Extended Bose–Hubbard model on the zigzag chain at filling 1/2

Each site of the infinite zigzag chain (short bonds join i to i + 1, and long bonds i to i + 2) holds any number of bosons, n = b†b. A site has 2 short bonds and 2 long bonds.
H = −Σ_short K_ij − ½ Σ_long K_ij + Σ_short n_i n_j + ½ Σ_long n_i n_j + Σ u_i, with K_ij = b_i†b_j + h.c. and u = 4n(n − 1).
Bound e, the lowest energy per site at mean density ⟨n⟩ = 1/2.

Bounds and percentage ranges are rounded outwards (lower ends down, upper ends up). Gaps and other percentages come from the printed numbers.

Anderson's bound writes H as a sum of overlapping cluster Hamiltonians h, each at least its lowest level. Single bonds need no chemical potential here. Each h conserves N = Σ n, so small N can be diagonalized (levels at or near the minimum are rounded down, to certified floors). For the tail of large N, h is bounded by a sum of one-site floors, since ±K_ij ≤ n_i + n_j, and n_i n_j ≥ 0.
A short bond has h = −K₁₂ + n₁n₂ + (1/3)(u₁ + u₂). On |1, 1⟩, |2, 0⟩ (symmetrized) it is [1, −2; −2, 8/3]. For N = 0…2 the lowest levels are 0, −1.0001, −0.333. For whole n the floor is (4/3)n² − (7/3)n ≥ 2n − 10/3 on each end, so h ≥ 2N − 20/3, which is at least −0.6667 from N = 3 on.
A long bond has 1/2 times the h of a short bond.
So e ≥ −1.0001 − 0.5001 ≥ −1.501.

For the star of bonds around a site, let h be 0.58u − 0.05n at the centre, plus the mean of 0.28u − 0.01n − K + n n_centre over its 2 short neighbours, plus the mean of 0.14u − 0.06n − 0.5K + 0.5n n_centre over its 2 long neighbours. For N = 0…5 the lowest levels are 0, −0.821, −0.9796, −0.978, −0.842, −0.467, and none is below 0.100 from there to N = 9. For whole n the floor is 2.32n² − 3.87n ≥ 0.7n − 2.25 on the centre, 0.56n² − 1.065n ≥ 0.7n − 1.29 on each of 2 tips and 0.28n² − 0.56n ≥ 0.7n − 1.4 on each of 2 tips, so h ≥ 0.7N − 7.63, which is at least −0.63 from N = 10 on. The stars add up to H with u replaced by u − 0.12n, so e ≥ 0.06 − 0.9796 ≥ −0.920.

Trial states bound e from above. The best Gutzwiller product of one-site states that was found has probabilities P(0), P(1), … ≈ 0.527, 0.447, 0.026, <0.001, … with |⟨b⟩| = 0.64. From its unrounded amplitudes, on-site energy 0.216, neighbours' interaction 0.375 and hopping −1.239 give e ≤ −0.648. Products of clusters of 2 sites, holding 1/2 of the short bonds, give −0.695. Matrix-product states of bond dimension 2, 4, 8 and 12 give −0.802, −0.825, −0.827 and −0.828.

In the table, a cluster's bonds first have equal weights within a class, each with its share of its ends. Then each u, n, K_ij and n_i n_j gets its own weight. The chemical potential is optimized for every entry. Sectors up to the listed N (lower for a row's smaller clusters) are certified one by one, on symmetric states, which hold the lowest level by Perron–Frobenius. A double star is a bond and every bond that touches it. A star's rim is the bonds among its tips. 'With all neighbours' adds every adjacent site, and all bonds among them. An asterisk means that the tail's floor is reached, so a higher N could do better. Gaps from the reweighted bounds to −0.828 are relative to T = 1.28, the size of the hopping energy in the matrix-product state.
clusters | sites | N ≤ | states in the largest sector | e ≥ (equal) | e ≥ (reweighted) | gap | seconds
bonds | 2, 2 | 24 | 13 | −1.501 | −1.501 | 53% | 0.2
triangles | 3 | 5 | 12 | −1.020 | −1.020 | 15% | 0.07
two triangles on one bond | 4 | 6 | 44 | −1.013 | −1.001 | 14% | 0.1
stars | 5 | 9 | 245 | −0.926 | −0.919 | 7.1% | 0.5
stars with their rims | 5 | 8 | 255 | −0.917 | −0.906 | 6.1% | 0.4
6 consecutive sites | 6 | 11 | 2184 | −0.926 | −0.899 | 5.5% | 2
double stars | 6, 7 | 12 | 9324 | −0.903 | −0.876 | 3.8% | 5
triangles with all neighbours | 7 | 12 | 9324 | −0.888 | −0.871 | 3.4% | 3
bonds with all neighbours | 6, 7 | 12 | 9324 | −0.905 | −0.871 | 3.4% | 5
8 consecutive sites | 8 | 17 | 173052 | −0.895 | −0.869 | 3.2% | 230
9 consecutive sites | 9 | 13 | 101850 | −0.874 | −0.858* | 2.3% | 66

For the 9 consecutive sites, leaving the weights of n, of u or of the bonds unoptimized gives −0.860, −0.861 or −0.873. With all weights free, also making equivalent sites agree on every P(n) up to n = 4 gives −0.857. Thus −0.857 ≤ e ≤ −0.828, and the Gutzwiller bound is too high by 14% to 17% of T.

With the hopping scaled by s, using reweighted triangles with all neighbours:
s | e ≥ | Gutzwiller e ≤ | its largest |⟨b⟩|
1/4 | 0.028 | 0.170 | 0.55
1/2 | −0.247 | −0.073 | 0.59
3/4 | −0.550 | −0.348 | 0.62
5/4 | −1.205 | −0.966 | 0.66
3/2 | −1.547 | −1.295 | 0.67
2 | −2.248 | −1.979 | 0.68
As e is concave in s, the true hopping energy at s = 1 is at least (−2.248 + 0.828)/1 = −1.42 and at most (−0.828 + 0.247)/0.5 = −1.162.